Weighted Anderson clusters for the spin-(½, 1, ½) Heisenberg period-three chain

Each cell n ∈ ℤ has spins aₙ, bₙ and cₙ of lengths ½, 1 and ½ (ħ = 1), and

H = Σₙ [aₙ·bₙ − bₙ·cₙ + 0.5 cₙ·aₙ₊₁].

Bound the ground-state energy per cell, e, by sharing each coupling among its copies in a finite cluster, equally and then optimally.

Gaps and percentage ranges come from the printed, rounded bounds, and the ranges are rounded outwards (lower ends down, upper ends up).

If the translates of K add up to H, then e is at least K's lowest level. All bounds are verified and rounded outwards. On the consecutive sites c₁, a₂, b₂, c₂ (written c₁…c₂), equal shares give

K = a₂·b₂ − b₂·c₂ + (1/2) c₁·a₂.

For total spin 3/2, with c₁ + a₂ and c₁ + a₂ + b₂ of lengths (0, 1), (1, 1) or (1, 2), the matrix is [[−7/8, √2/2, 0], [√2/2, −5/8, −√5/4], [0, −√5/4, 11/8]]. The sectors of K begin at −1.303 for total spin ½ (3 multiplets), −1.515 for 3/2 (3) and 0.125 for 5/2 (1). The lowest is a root of 512λ³ + 64λ² − 1192λ − 173. So e ≥ −1.515.

On c₁…b₃, equal shares give

K = (1/2) (a₂·b₂ + a₃·b₃) − b₂·c₂ + (1/4) (c₁·a₂ + c₂·a₃).

The sectors of K begin at −1.353 for total spin 0 (6 multiplets), −1.475 for 1 (13), −1.5285 for 2 (11), −0.729 for 3 (5) and 0.125 for 4 (1). So e ≥ −1.529.

The lowest multiplet has ⟨a₂·b₂⟩ = −0.87 and ⟨a₃·b₃⟩ = −0.98; ⟨c₁·a₂⟩ = −0.30 and ⟨c₂·a₃⟩ = −0.19. To first order, moving part of a positive coupling to a copy with a higher mean raises the level, though the joint optimum need not follow this for every copy. Optimizing and rounding gives

K = 0.9 a₂·b₂ + 0.1 a₃·b₃ − b₂·c₂ + 0.4 c₁·a₂ + 0.1 c₂·a₃.

The sectors of K begin at −1.394 for total spin 0, −1.489 for 1, −1.5122 for 2, −1.322 for 3 and 0.125 for 4. So e ≥ −1.513.

Matrix-product states of bond dimension χ give e ≤ −1.4991 (χ = 2) and −1.5020 (χ = 4 to 48). For 10 of the 23 clusters tried, picked by their results, the table has the lower bound with equal shares, that level's total spin, and the bound with optimized shares. A gap is the distance to −1.5020 as a fraction of |e| ≈ 1.5020.

cluster | spins | states | equal shares | total spin | gap | optimized | gap | time
c₁…c₂ | 4 | 24 | −1.515 | 3/2 | 0.87% | −1.515 | 0.87% | 0.01 s
b₁…c₂ | 5 | 72 | −1.531 | 5/2 | 1.9% | −1.515 | 0.87% | 0.03 s
c₁…b₃ | 6 | 144 | −1.529 | 2 | 1.8% | −1.513 | 0.73% | 0.06 s
c₁…c₃ | 7 | 288 | −1.5084 | 5/2 | 0.43% | −1.5069 | 0.33% | 0.1 s
c₁…a₄ | 8 | 576 | −1.550 | 2 | 3.2% | −1.5069 | 0.33% | 0.2 s
a₁…b₃ | 8 | 864 | −1.524 | 5/2 | 1.5% | −1.5107 | 0.58% | 0.2 s
b₁…c₃ | 8 | 864 | −1.520 | 7/2 | 1.2% | −1.5069 | 0.33% | 0.2 s
c₁…b₄ | 9 | 1728 | −1.518 | 3 | 1.1% | −1.5063 | 0.29% | 0.3 s
c₁…c₄ | 10 | 3456 | −1.5063 | 7/2 | 0.29% | −1.5047 | 0.18% | 0.4 s
b₁…c₄ | 11 | 10368 | −1.515 | 9/2 | 0.87% | −1.5047 | 0.18% | 4 s

So −1.5047 ≤ e ≤ −1.5020. The lower bound comes from the row c₁…c₄, by a separate certificate that is not printed. The cluster a₁…b₃, which cuts c₀·a₁ on the left and b₃·c₃ on the right, leaves an optimized gap of 0.0087, which is 1.8 times the 0.0049 of c₁…a₄, which cuts b₁·c₁ on the left and a₄·b₄ on the right. On c₁…b₄ optimizing gains 0.0117. With the rest kept equal, reweighting aₙ·bₙ alone recovers 65% of the unrounded gain; bₙ·cₙ alone, under 0.1%; cₙ·aₙ₊₁ alone, 26% (separate gains need not add up).

On c₁…c₄, the rounded shares below, listed from left to right, prove e ≥ −1.5048. This cluster's −1.5047 in the table above uses the shares before rounding. At the optimum, some state of the lowest level gives all copies of a term one mean. The means are uncertified.

term | copies' means at equal shares | new shares | common mean at the optimum | trial state
aₙ·bₙ | −0.91, −0.93, −0.92 | 0.29, 0.48, 0.23 | −0.922 | −0.925
bₙ·cₙ | 0.46, 0.46, 0.46 | −0.35, −0.46, −0.19 | 0.457 | 0.455
cₙ·aₙ₊₁ | −0.29, −0.24, −0.24 | 0.11, 0.24, 0.15 | −0.251 | −0.243

The classical energy is −1.125, so fluctuations deepen it by 33.5 to 33.8%. Linear spin-wave theory gives −1.4584, above [−1.5047, −1.5020].

With coupling J on cₙ·aₙ₊₁, the cluster c₁…b₃ has these rounded best shares. The upper bounds use χ ≤ 16.

J | equal-share bound | shares of aₙ·bₙ | cₙ·aₙ₊₁ | e ≥ | e ≤
0.25 | −1.477 | 1, 0 | 0.25, 0 | −1.4534 | −1.4497
0.75 | −1.599 | 0.7, 0.3 | 0.4, 0.35 | −1.586 | −1.570
1 | −1.687 | 0.6, 0.4 | 0.4, 0.6 | −1.673 | −1.655
1.5 | −1.904 | 0.25, 0.75 | 0.25, 1.25 | −1.882 | −1.864